Is there a complete gap above band 1 of a hexagonal lattice with space group P6̄m2?

An atom in the infinite continuum has H = −∇² + V with

V = 0.4 cos z + 0.3 [sin x − sin y − sin(x − y)] cos z.

The coordinates are the phases bᵢ·r of the cell's reciprocal basis, so ∇² = ∂x² + ∂x∂y + ∂y² + 0.5∂z², with energies in units of ħ²b₁²/2m. Reciprocal vectors G = (h, j, l) have integer entries, and |G|² = h² + hj + j² + 0.5l². Bound Δ = min E₂(k) − max E₁(k), over the whole Brillouin zone of the primitive cell.

Bounds are rounded outwards (lower ones down, upper ones up), and squared distances are rounded up. Percentages and bounds on Δ come from the printed numbers, unless marked “before rounding” or “by slope”.

Term by term V ≥ −(0.4×1 + 0.3×3) = −1.3, and subdividing the cell proves V ≥ v = −1.18. Treated as separate oscillators (uncertified), the wells give Δ ≈ 0.56.

well at (in units of π) | per primitive cell | V | curvatures κ | quanta √(2κ) | lowest level
(2/3, 4/3, 1) | 1 | −1.18 | 0.390, 0.390, 0.590 | 0.883, 0.883, 1.09 | 0.25
(4/3, 2/3, 0) | 1 | −0.38 | 0.190, 0.390, 0.390 | 0.616, 0.883, 0.883 | 0.81

Symmetry and time reversal leave 1/24 of the zone, a polyhedron with corners Γ = (0, 0, 0), A = (0, 0, 1/2), M = (1/2, 0, 0), K = (1/3, 1/3, 0), L = (1/2, 0, 1/2) and H = (1/3, 1/3, 1/2), where |k|² ≤ 11/24. Plane waves up to a cutoff give upper bounds. On the rest H(k) ≥ d(G) = (|G| − |k|max)² − 1.18. If every d exceeds 0.6, subtracting Σ V|G⟩⟨G|V/(d − 0.6) over them (Schur) gives a lower matrix, whose levels below 0.6 are lower bounds at every k. Where a coarse search puts the edges, the two matrices give:

G² up to | waves | least d | E₁ at H | E₂ at M
2 | 23 | (√3 − 0.677)² − 1.18 ≈ −0.1 | ≤ 0.054, no lower bound | ≤ 0.161, no lower bound
4.5 | 73 | (√5 − 0.677)² − 1.18 ≈ 1.3 | [−0.009, 0.010] | [0.1484, 0.1508]
7.5 | 157 | (√8 − 0.677)² − 1.18 ≈ 3.4 | [0.00504, 0.00521] | [0.150247, 0.150278]

With 157 waves, the symmetry points and corners show that Δ ≤ 0.151 − 0.005 = 0.146:

k | levels for V = 0 | E₁ | E₂
Γ | 0, 1/2 (×2) | [−0.194, −0.193] | [0.458, 0.459]
A | 1/8 (×2) | [−0.176, −0.175] | [0.243, 0.244]
M | 1/4 (×2) | [−0.035, −0.034] | [0.150, 0.151]
K | 1/3 (×3) | [−0.003, −0.002] | [0.191, 0.192]
L | 3/8 (×4) | [−0.026, −0.025] | [0.185, 0.186]
H | 11/24 (×6) | [0.005, 0.006] | [0.213, 0.214]

In between, use that H(k) − |k|² is affine in k. Cut the domain into eight cells and freeze the lowest state of each centre. Its energy is at least E₁ and convex in k, so the corners prove E₁ ≤ 0.091:

corners (worst 6 cells) | top Ritz value there
Γ, M, K, (1/6, 1/6, 1/4) | −0.161, 0.021, 0.091, −0.098
Γ, M, L, (1/6, 1/6, 1/4) | −0.151, 0.031, 0.084, −0.108
(1/6, 1/6, 1/4), (1/6, 1/6, 1/2), L, H | −0.077, −0.089, 0.019, 0.075
(1/6, 1/6, 1/4), M, L, H | −0.058, 0.029, 0.014, 0.075
Γ, A, L, (1/6, 1/6, 1/4) | −0.143, −0.148, 0.075, −0.109
(1/6, 1/6, 1/4), (5/12, 1/6, 1/4), K, H | −0.046, −0.001, 0.051, 0.065

For E₂, cut the domain afresh, and in each cell add to the lower matrix a large multiple of the projector on the centre's lowest state. That has rank one, so the least eigenvalue μ is still at most E₂. For any point c, μ − |k − c|² is concave in k, so its least value at the corners bounds the whole cell. With rounded entries this gives E₂ ≥ 0.090:

corners (worst 6 cells) | μ there | c | squared distance to c | least difference
Γ, M, K, (1/6, 1/6, 1/4) | 0.456, 0.100, 0.128, 0.334 | (0.44, 0.11, 0) | 0.255, 0.010, 0.038, 0.094 | 0.090
Γ, A, L, (1/6, 1/6, 1/4) | 0.417, 0.224, 0.113, 0.334 | (0.36, 0, 0.5) | 0.255, 0.130, 0.020, 0.065 | 0.093
(1/4, 0, 1/4), M, L, (1/6, 1/6, 1/4) | 0.334, 0.116, 0.147, 0.330 | (0.5, 0, 0.19) | 0.065, 0.019, 0.049, 0.086 | 0.097
(1/6, 1/6, 1/4), A, L, H | 0.324, 0.241, 0.133, 0.152 | (0.29, 0.13, 0.5) | 0.044, 0.139, 0.034, 0.053 | 0.099
(1/4, 0, 0), M, (1/4, 0, 1/4), (1/6, 1/6, 1/4) | 0.350, 0.100, 0.340, 0.334 | M | 0.063, 0, 0.094, 0.115 | 0.100
(1/6, 1/6, 1/4), M, L, H | 0.299, 0.137, 0.171, 0.183 | (0.44, 0.13, 0.19) | 0.068, 0.031, 0.061, 0.080 | 0.103

Conversely, E₁ ≥ 0.00504 at H and E₂ ≤ 0.150278 at M, so Δ ≤ 0.145238. The slack is the distance to that, as a share of its size. Now bisect the worst cell repeatedly, each half keeping its parent's bound if that is better. Here the corner values and distances aren't rounded. For comparison, the last column uses only that √(E + 1.18) has slope at most 1 in k, with at least as many cells.

cells | max E₁ ≤ | min E₂ ≥ | Δ ≥ | slack | time | Δ ≥, by slope
3 + 3 | 0.148 | 0.084 | −0.064 | 144% | 0.1 s | −1.586
8 + 8 | 0.091 | 0.091 | 0.000 | 100% | 0.4 s | −1.110
40 + 40 | 0.043 | 0.132 | 0.089 | 39% | 2.1 s | −0.554
200 + 200 | 0.0080 | 0.1501 | 0.1421 | 2.2% | 11 s | −0.196
800 + 200 | 0.00521 | 0.15011 | 0.14490 | 0.23% | 17 s | −0.028

So 0.14490 ≤ Δ ≤ 0.145238, and the gap is complete. Before rounding, the cutoff's uncertainty in the two levels behind the upper bound makes up 58% of this interval. Discarding the cells whose bounds rule them out puts the minimum within 0.18 of M, up to symmetry. The oscillator estimate is about 3.9 times the gap.

The same proof at other depths gives:

V scaled by | max E₁ | min E₂ | Δ
0.25 | [0.367, 0.368] | [0.169, 0.170] | [−0.199, −0.197]
0.5 | [0.259, 0.262] | [0.203, 0.204] | [−0.059, −0.055]
0.75 | [0.138, 0.141] | [0.193, 0.194] | [0.052, 0.056]
1 | [0.00504, 0.00521] | [0.15011, 0.150278] | [0.14490, 0.145238]

The gap opens between 0.5 and 0.75 times this depth.